Stark shift of 2-fluoropyrrole at 40 kV/cm

Treat 2-fluoropyrrole (SMILES Fc1ccc[nH]1) as a rigid rotor with principal axes a, b and c, ignoring nuclear spin. Its calculated dipole (B3LYP/def2-SVPD) is 0.71 D along the a axis and 1.63 D along the b axis. With no angular momentum about the field, a state is a function of the field's direction n = (x, y, z) in the frame (a, b, c). In GHz, with its rounded rotational constants, a coupling of 0.5034 per D·kV/cm and L = −i n×∇ on the unit sphere,

H = 8.9 L_x² + 3.54 L_y² + 2.54 L_z² − 14.3x − 32.8y.

Bound its lowest eigenvalue E, and how well 40 kV/cm orients the dipole. All claims are about this model, not about experiment.

Bounds, including derived ones and any figure marked "at least", are rounded outwards (lower ones down, upper ones up), and the field term's minimum is rounded down. Gaps and percentages come from the printed bounds.

The field term alone gives E ≥ −35.7817. To use the kinetic energy, take Barta's bound E ≥ min Hψ/ψ with ψ = exp(k·n). The linear part of this local energy is (6.08k_x − 14.3)x + (11.44k_y − 32.8)y, when k_z = 0, and the rest is −8.9(n×k)_x² − 3.54(n×k)_y² − 2.54(n×k)_z². Cancelling the linear part, with k ≈ (2.35, 2.87, 0), proves E ≥ −92.8, worse than before. The better choice k = (0.7, 1.2, 0) has

Hψ/ψ ≈ −10.044x − 19.072y − 3.658x² + 4.267xy − 1.245y² − 14.551z².

Add 14.56(x² + y² + z² − 1), which is zero, and complete the squares:

10.9(x + 0.1957y − 0.4606)² + 12.9(y − 0.6631)² + 0.0094z² − 22.545.

Done in exact fractions, this gives E ≥ −22.55.

From above, k = (0.9, 1.6, 0) has |⟨n⟩| = coth 2|k| − 1/(2|k|) = 0.728928, with |k| = 1.83576, and energy (0.728928/1.83576)(3.04·0.9² + 5.72·1.6² − 14.3·0.9 − 32.8·1.6). Hence E ≤ −19.15.

For a convergent ladder, keep the spherical harmonics up to J, and within the rest replace the field term by its minimum, about −35.7817. That lowers H and leaves only shell J + 1 coupled; higher shells lie above 2.54(J + 2)(J + 3) − 35.7817. At J = 0 the coupled levels solve E = −14.3²/[3(−29.70 − E)] − 32.8²/[3(−24.34 − E)], the rest of shell 1 lies at −23.34, and the bound is the least of all these.

J | lower | Ritz (upper) | gap/|E| | time
0 | −38 | 0 | 196% | 5 ms
1 | −27 | −16 | 57% | 6 ms
2 | −19.97 | −19.06 | 4.7% | 6 ms
3 | −19.437 | −19.400 | 0.19% | 7 ms
4 | −19.42153 | −19.42057 | 0.0049% | 8 ms
5 | −19.421230 | −19.421213 | 8.8×10⁻⁵% | 10 ms
6 | −19.421226 | −19.421225 | 5.1×10⁻⁶% | 10 ms

So the exponentials miss E by 16% from below and 1.4% from above, and the ladder passes them at J = 2 and J = 3. Second-order perturbation theory, −(14.3²/6.08 + 32.8²/11.44)/3 = −42.6, is too low by at least 23. Harmonic libration about the field, with quanta 13.48 and 23.99, gives half their sum less 35.7817, or −17.05, too high by at least 2.3. Taken alone, the dipole along a gives [−6.5873, −6.5872] and the dipole along b gives [−16.658, −16.657]; their sum is too low by at least 3.8.

E is concave in the field, and its slope against the relative field is −√(14.3² + 32.8²)⟨cos⟩, for the angle between dipole and field. At 39.6 and 40.4 kV/cm it is at least −19.1589 and −19.68406, against at most −19.42122 midway. So (−19.1589 + 19.42122)/0.01 ≤ √(14.3² + 32.8²)⟨cos⟩ ≤ (−19.42122 + 19.68406)/0.01, and for 2-fluoropyrrole ⟨cos⟩ lies in [0.7331, 0.7346]. The last Ritz state has ⟨n⟩ = (0.366, 0.641, 0), uncertified, for a dipole along (0.4, 0.917, 0). The next eigenvalue of this H, 6.08 above E without a field, lies in [−5.628857, −5.628852] by the last row's matrices, which is 13.7923 to 13.7924 above it.

Gaps and ratios use the printed bounds unless stated. Intermediate decimals and uncertified values are each rounded from full precision, but the libration estimate uses the printed ones. The comparisons with E use the table's best bounds, which are tighter than the worked exponentials'.